Limits on short-range order in an alloy on the hcp lattice

The infinite hcp lattice consists of the integer points (x, y, z) with x − y ≡ 0 mod 3 for even z and x − y ≡ 1 mod 3 for odd z, with metric R² = x² + xy + y² + 2z². A fraction θ of the sites hold solute atoms (n = 1), and the rest host atoms (n = 0). Each symmetry class of pairs has a mean P = ⟨nᵢnⱼ⟩ and a Warren–Cowley parameter α = (P − θ²)/(θ − θ²).

class | R² | example | pairs per site
1 | 3 | (0,0,0) to (1,1,0), Δz = 0 | 3
1′ | 3 | (0,0,0) to (1,0,1), Δz = ±1 | 3
4 | 9 | (0,0,0) to (2,1,1), Δz = ±1 | 6
4′ | 9 | (0,0,0) to (3,0,0), Δz = 0 | 3

Bound α₄′ from both sides, over all arrangements with (θ, α₁, α₁′, α₄) = (1/5, 0.05, 0.15, 0.2), (1/3, −0.5, 0, 0), (1/5, 0.6, −0.25, 0.05), (2/5, 0.4, −0.25, 0.1) or (1/2, 0.5, −0.6, −0.35).

An inequality that holds in every state of a small cluster can be averaged over all the cluster's symmetry images. That makes it a linear constraint on the moments (θ, P₁, P₁′, P₄, P₄′) in any configuration, periodic or not. Below, a, b, c, … are the values on a cluster's sites, in order, and brackets give the classes of their pairs. Coexisting domains of periodic structures attain any weighted mean of their moments.

For (1/5, 0.05, 0.15, 0.2), P = (1 + 4α)/25.
Trivially P₁ ≥ 0, so α₁ ≥ −1/4. Let I be solute atoms only where 2x + 3z ≡ 1 mod 6 (6-site cell, space group P-62m), with moments (1/6, 0, 0, 0, 1/6). Let II be solute atoms only where x ≡ 0 mod 3 (6-site cell, space group Cmcm), with moments (1/3, 0, 1/9, 1/9, 1/3). The mixture (4/5) I + (1/5) II attains it.
On the pair a (0,0,0), b (1,1,0) [in class 1], L₁ = ⟨a(1−b)⟩ = θ − P₁ ≥ 0.
P₁ = θ − L₁ ≤ 1/5, so α₁ ≤ 1. Let III be the pure host, with moments (0, 0, 0, 0, 0). Let IV be the pure solute, with moments (1, 1, 1, 1, 1). The mixture (4/5) III + (1/5) IV attains it.

Now fix α₁ = 0.05, so that P₁ = 6/125.
Trivially P₁′ ≥ 0, so α₁′ ≥ −1/4. Let V be solute atoms only at (0,0,0), (0,2,1), with periods (0,0,2), (2,2,0), (−2,4,0) (8-site cell, D0₁₉ order), with moments (1/4, 0, 0, 0, 0). Let VI be solute atoms only where 2x − 5y ≡ 0, 3, 11, 14, 15, 23 mod 24 (16-site cell, space group Cmcm), with moments (3/8, 1/6, 0, 1/6, 1/12). The mixture (43/125) III + (46/125) V + (36/125) VI attains it.
On the regular tetrahedron a (2,−1,0), b (0,0,0), c (1,1,0), d (1,0,1) [ab, ac, bc in class 1; ad, bd, cd in 1′], the integer N = a+b+c−d has ⟨N⟩ = 2θ and ⟨N²⟩ = 4θ + 6P₁ − 6P₁′, so N(N−1) ≥ 0 gives L₂ = θ + 3P₁ − 3P₁′ ≥ 0.
P₁′ = (θ + 3P₁ − L₂)/3 ≤ 43/375, so α₁′ ≤ 7/15. Let VII be solute atoms only where x + y + z ≡ 0 mod 2 (4-site cell, space group Pmmn), with moments (1/2, 1/6, 1/3, 1/3, 1/6). The mixture (68/125) III + (21/125) II + (36/125) VII attains it.

Now fix α₁′ = 0.15, so that P₁ = 6/125 and P₁′ = 8/125.
Trivially P₄ ≥ 0, so α₄ ≥ −1/4. Let VIII be solute atoms only at (0,0,0), (4,1,0), (−2,4,0), (0,−1,1), (−2,0,1), (1,0,1), (4,0,1), (0,2,1), (3,2,1), (4,3,1), (−1,4,1), (5,4,1), with periods (0,0,2), (8,−1,0), (1,7,0) (38-site cell, space group P-6), with moments (6/19, 3/38, 2/19, 0, 2/19). The mixture (9/25) III + (4/125) V + (76/125) VIII attains it.
On (0,0,0), (−1,2,0), (2,1,1) [ab in 1; ac, bc in 4], (a+b−c)(a+b−c−1) ≥ 0 gives L₃ = θ + P₁ − 2P₄ ≥ 0.
P₄ = (θ + P₁ − L₃)/2 ≤ 31/250, so α₄ ≤ 21/40. Let IX be solute atoms only where 4x − y ≡ 0, 7 mod 18 (12-site cell, space group P2₁/m), with moments (1/6, 0, 0, 1/12, 0). The mixture (19/125) III + (18/25) IX + (12/125) VII + (4/125) IV attains it.

Now fix α₄ = 0.2, so that P₁ = 6/125, P₁′ = 8/125 and P₄ = 9/125.
Trivially P₄′ ≥ 0, so α₄′ ≥ −1/4. Let X be solute atoms only at (0,0,0), (2,1,1), with periods (0,0,2), (2,2,0), (−2,4,0) (8-site cell, space group Cmcm), with moments (1/4, 0, 1/12, 1/12, 0). Let XI be solute atoms only where x − y ≡ 0, 4 mod 9 (6-site cell, space group Cmcm), with moments (1/3, 1/9, 0, 2/9, 0). Let XII be solute atoms only at (2,−1,0), (0,0,0), (4,1,0), (0,−1,1), (1,0,1), (5,1,1), with periods (0,0,2), (3,3,0), (−3,6,0) (18-site cell, space group P6₃/mmc), with moments (1/3, 1/9, 2/9, 0, 0). Let XIII be solute atoms only where x − y ≡ 0, 1 mod 9 (6-site cell, space group Cmcm), with moments (1/3, 1/9, 2/9, 1/9, 0). The mixture (43/125) III + (28/125) X + (57/250) XI + (9/50) XII + (3/125) XIII attains it.
On (0,0,0), (0,3,0), (1,0,1) [ac in 1′; bc in 4; ab in 4′], (a−b+c)(a−b+c−1) ≥ 0 gives L₄ = θ + P₁′ − P₄ − P₄′ ≥ 0.
P₄′ = θ + P₁′ − P₄ − L₄ ≤ 24/125, so α₄′ ≤ 19/20. Let XIV be solute atoms only where y + 2z ≡ 0, 1 mod 4 (8-site cell, space group Pnma), with moments (1/2, 1/6, 1/6, 1/3, 1/3). Let XV be solute atoms only where z ≡ 1 mod 2 (2-site cell, space group P-6m2), with moments (1/2, 1/2, 0, 0, 1/2). The mixture (178/375) III + (51/125) II + (6/125) XIV + (22/375) XV + (4/375) IV attains it. These bounds on α₄′ span 96% of a lone pair's range, −1/4 to 1.

For (1/3, −0.5, 0, 0), P = (1 + 2α)/9, so P₁ = 0, P₁′ = 1/9 and P₄ = 1/9.
On the rhombus a (2,−1,0), b (0,0,0), c (3,0,0), d (1,1,0) [ab, ac, ad, bd, cd in 1; bc in 4′], N = a+b+c+d has ⟨N⟩ = 4θ and ⟨N²⟩ = 4θ + 10P₁ + 2P₄′, so (N−1)(N−2) ≥ 0 gives L₅ = 1 − 4θ + 5P₁ + P₄′ ≥ 0.
P₄′ = 4θ + L₅ − 1 − 5P₁ ≥ 1/3, so α₄′ ≥ 1. Pure II attains it.
P₄′ = θ + P₁′ − P₄ − L₄ ≤ 1/3, so α₄′ ≤ 1. Pure II attains it. That forces α₄′ = 1.

For (1/5, 0.6, −0.25, 0.05), P = (1 + 4α)/25, so P₁ = 17/125, P₁′ = 0 and P₄ = 6/125.
On (0,0,0), (3,0,0), (1,1,0) [ac, bc in 1; ab in 4′], (a+b−c)(a+b−c−1) ≥ 0 gives L₆ = θ − 2P₁ + P₄′ ≥ 0.
P₄′ = 2P₁ + L₆ − θ ≥ 9/125, so α₄′ ≥ 1/5. Let XVI be solute atoms only where 2x − 2y + 7z ≡ 0, 5, 6, 13 mod 14 (14-site cell, space group Cmcm), with moments (2/7, 4/21, 0, 0, 2/21). Let XVII be solute atoms only where 2x − 2y + 5z ≡ 0, 3, 4, 9 mod 10 (10-site cell, space group Cmcm), with moments (2/5, 4/15, 0, 2/15, 2/15). The mixture (57/125) III + (21/125) XVI + (9/25) XVII + (2/125) XV attains it.
On a (0,0,0), b (1,1,0), c (−1,2,0), d (0,3,0), e (1,0,1), f (−1,1,1), g (2,1,1), k (0,2,1), add these lines, whose means follow the arrows:
  3(d + g) → 6θ
  ac + ef − (bd + cd + eg + gk) → −2P₁
  3(ae + cf) + 2af + be + bg + ck + dk → 12P₁′
  −2(ag + cg + de + df) → −8P₄
  −2(ad + fg) → −4P₄′
Over 2⁸ states the least sum is 0, so L₇ = 3θ − P₁ + 6P₁′ − 4P₄ − 2P₄′ ≥ 0.
P₄′ = (3θ − P₁ + 6P₁′ − 4P₄ − L₇)/2 ≤ 17/125, so α₄′ ≤ 3/5. Let XVIII be solute atoms only where x + y + 3z ≡ 0, 1 mod 6 (12-site cell, space group Pnma), with moments (1/3, 1/9, 0, 1/6, 1/9). The mixture (63/125) III + (36/125) XVIII + (26/125) XV attains it. These bounds on α₄′ span 32% of a lone pair's range, −1/4 to 1. They rule out α₄′ = 0.

For (2/5, 0.4, −0.25, 0.1), P = (4 + 6α)/25, so P₁ = 32/125, P₁′ = 1/10 and P₄ = 23/125.
On the centred triangle a (0,0,0), b (3,0,0), c (1,1,0), d (0,3,0) [ac, bc, cd in 1; ab, ad, bd in 4′], N = a+b−c+d has ⟨N⟩ = 2θ and ⟨N²⟩ = 4θ − 6P₁ + 6P₄′, so N(N−1) ≥ 0 gives L₈ = θ − 3P₁ + 3P₄′ ≥ 0.
P₄′ = (3P₁ + L₈ − θ)/3 ≥ 46/375, so α₄′ ≥ −7/45. Let XIX be solute atoms only where x − y ≡ 0, 3, 7, 10 mod 12 (8-site cell, space group Pmma), with moments (1/2, 1/3, 1/12, 1/4, 1/6). Let XX be solute atoms only where x − y + 3z ≡ 0, 1, 3, 4 mod 12 (8-site cell, space group P2₁/m), with moments (1/2, 1/3, 1/4, 1/4, 1/6). The mixture (21/125) III + (12/125) XII + (79/125) XIX + (13/125) XX attains it.
On a (2,−1,0), b (0,0,0), c (3,0,0), d (−1,2,0), e (2,2,0), f (0,3,0), g (3,−1,1), k (−1,1,1), l (1,3,1), add:
  a + b + c + d + e + f + g + k + l → 9θ
  ac + bd + ef − 2(ab + ce + df) → −3P₁
  2(ag + bk + cg + dk + el + fl) → 12P₁′
  −2(ak + bg + cl + dl + eg + fk) → −12P₄
  −(ad + ae + bc + bf + cf + de) → −6P₄′
  af + be + cd − (gk + gl + kl) → 0, in a further class 6, with R² = 12
Over 2⁹ states the least sum is 0, so L₉ = 3θ − P₁ + 4P₁′ − 4P₄ − 2P₄′ ≥ 0.
P₄′ = (3θ − P₁ + 4P₁′ − 4P₄ − L₉)/2 ≤ 38/125, so α₄′ ≤ 3/5. The mixture (51/250) III + (27/250) XI + (9/25) XIV + (36/125) XV + (1/25) IV attains it. These bounds on α₄′ span 45% of a lone pair's range, −2/3 to 1.

For (1/2, 0.5, −0.6, −0.35), P = (1 + α)/4, so P₁ = 3/8, P₁′ = 1/10 and P₄ = 13/80.
On a (1,0,−1), b (−1,1,−1), c (0,2,−1), d (1,−2,0), e (−1,−1,0), f (2,−1,0), g (0,0,0), k (3,0,0), l (−2,1,0), m (1,1,0), o (−1,2,0), p (2,2,0), r (−3,3,0), s (0,3,0), t (−2,4,0), u (1,0,1), v (−1,1,1), w (0,2,1), add:
  4(g + m + o) − (d + e + k + p + r + t) − 4(a + b + c + u + v + w) − 10(f + l + s) → −48θ
  −2(de + df + dg + eg + el + fk + km + kp + lr + mp + or + ot + ps + rt + st) − 3(fg + fm + gl + lo + ms + os) − 4(gm + go + mo) → −60P₁
  2(af + bl + cs + fu + lv + sw) → 12P₁′
  2(al + as + bf + bs + cf + cl + fv + fw + lu + lw + su + sv) + ae + ap + bd + bt + ck + cr + dv + eu + kw + pu + rw + tv → 36P₄
  6(fo + gs + lm) + 4(dl + ef + fp + ks + lt + rs) + 3(dm + eo + gk + gr + mt + op) → 60P₄′
  2(fl + fs + ls) − (do + em + gp + gt + ko + mr) → 0, in class 6
Over 2¹⁸ states the least sum is −24, so L₁₀ = 2 − 4θ − 5P₁ + P₁′ + 3P₄ + 5P₄′ ≥ 0.
P₄′ = (4θ + 5P₁ + L₁₀ − 2 − P₁′ − 3P₄)/5 ≥ 103/400, so α₄′ ≥ 3/100. Let XXI be solute atoms only at (2,−1,0), (0,0,0), (4,1,0), (0,−1,1), (1,0,1), (2,1,1), (5,1,1), (0,2,1), (1,3,1), with periods (0,0,2), (3,3,0), (−3,6,0) (18-site cell, space group P-6m2), with moments (1/2, 5/18, 2/9, 1/9, 1/6). Let XXII be solute atoms only where x − y + 2z ≡ 0, 1 mod 4 (8-site cell, space group Pmmn), with moments (1/2, 1/3, 1/3, 1/6, 1/6). The mixture (27/400) XXI + (27/50) XIX + (3/25) XXII + (109/400) XV attains it.
P₄′ = θ + P₁′ − P₄ − L₄ ≤ 7/16, so α₄′ ≤ 3/4. The mixture (3/80) III + (3/8) XIV + (11/20) XV + (3/80) IV attains it. These bounds on α₄′ span 36% of a lone pair's range, −1 to 1. They rule out α₄′ = 0.

The searches whose results were kept took 2 s.